Casimir inequalities for the spin-1 Heisenberg ladder with unequal diagonals

Each cell n ∈ ℤ has spins aₙ and bₙ of length 1 (ħ = 1), and

H = Σₙ [4 (aₙ·aₙ₊₁ + bₙ·bₙ₊₁) + 8 aₙ·bₙ + 2 aₙ·bₙ₊₁ − bₙ·aₙ₊₁].

Bound the ground-state energy per cell, e, in exact rationals by adding angular momenta.

Bounds and percentage ranges are rounded outwards (lower ends down, upper ends up). The gap and percentages come from the printed bounds.

Averaged over n, let x = ⟨aₙ·aₙ₊₁ + bₙ·bₙ₊₁⟩/2, y = ⟨aₙ·bₙ⟩, z = ⟨aₙ·bₙ₊₁⟩ and u = ⟨bₙ·aₙ₊₁⟩, so that e = 8x + 8y + 2z − u. A block here is two groups of spins, with one coupling inside each and one between them. The pairs in a group of total length A add up to [A(A + 1) − Σs(s + 1)]/2, and groups of lengths A ≥ B have a scalar product in [−B(A + 1), AB]. A block's lowest level, averaged over its images under the lattice's symmetries, is a linear inequality on the means, and a linear program combines these.

Single bonds give x ≥ −2, y ≥ −2, z ≥ −2 and u ≤ 1, so e ≥ −16 − 16 − 4 − 1 = −37.

Blocks of three spins:
- a₁·(b₁ + a₂) ≥ −1×(2 + 1), so x + y ≥ −3 (the last optimum had −4).
- With a₁ + b₂ of length 0, 1 or 2, 2 b₁·(a₁ + b₂) + a₁·b₂ is at least 0 − 2 = −2, −4 − 1 = −5 or −6 + 1 = −5, so 2x + 2y + z ≥ −5 (was −10).
Then e = 4(x + y) + 2(2x + 2y + z) − u ≥ −12 − 10 − 1 = −23. An optimal point is x = −1, y = −2, z = 1, u = 1. Such blocks of four, five or six gain nothing in x, y, z and u alone.

All two-group blocks of up to six among seven consecutive spins (ordered a₁, b₁, a₂, …), with 9 unknowns, stay at −23.

From above, take products of blocks in which two groups at full length are coupled to their least total spin. The projection theorem gives the moments, and a bond between blocks has their product. Periods of 1, 2, 3 and 4 cells were searched.
- Single spins, repeated every two cells: point a₁, b₂ up and b₁, a₂ down. Then x = −1, y = −1, z = 1 and u = 1, so e ≤ −15.
- Pairs, repeated every cell: couple a₁ with b₁ to a singlet, so that ⟨a₁·b₁⟩ = −2. Then x = 0, y = −2, z = 0 and u = 0, so e ≤ −16.
- Up to four spins, repeated every two cells: couple a₁ + b₂ (spin 2) with b₁ + a₂ (spin 2) to a singlet, so that, for example, ⟨a₁·b₁⟩ = −3/2. Then x = (−2×3/2 + 2×0)/4 = −3/4, y = −3/2, z = (1 + 0)/2 = 1/2 and u = (1 + 0)/2 = 1/2, so e ≤ −35/2 = −17.5.

Numerically, locally translation-invariant density matrices on 7 spins certify e ≥ −20.466 (0.5 s for the best cluster tried), and a matrix-product state of bond dimension 32 certifies e ≤ −20.086 (1 s). The gap between the rational bounds −23 and −35/2 is 5.50, about 27% of |e| ≈ 20.086. By the numerical bounds, the rational lower bound's own error is 46 to 53% of that gap.

The matrix-product state has x = −0.989, y = −1.614, z = 0.788 and u = 0.839 (uncertified). Its excess over −23 is the sum of each inequality's slack times its multiplier:

inequality | slack | multiplier | product
x + y ≥ −3 | 0.397 | 4 | 1.588
2x + 2y + z ≥ −5 | 0.582 | 2 | 1.164
u ≤ 1 | 0.161 | 1 | 0.161

These products, from the rounded means, add up to 2.913.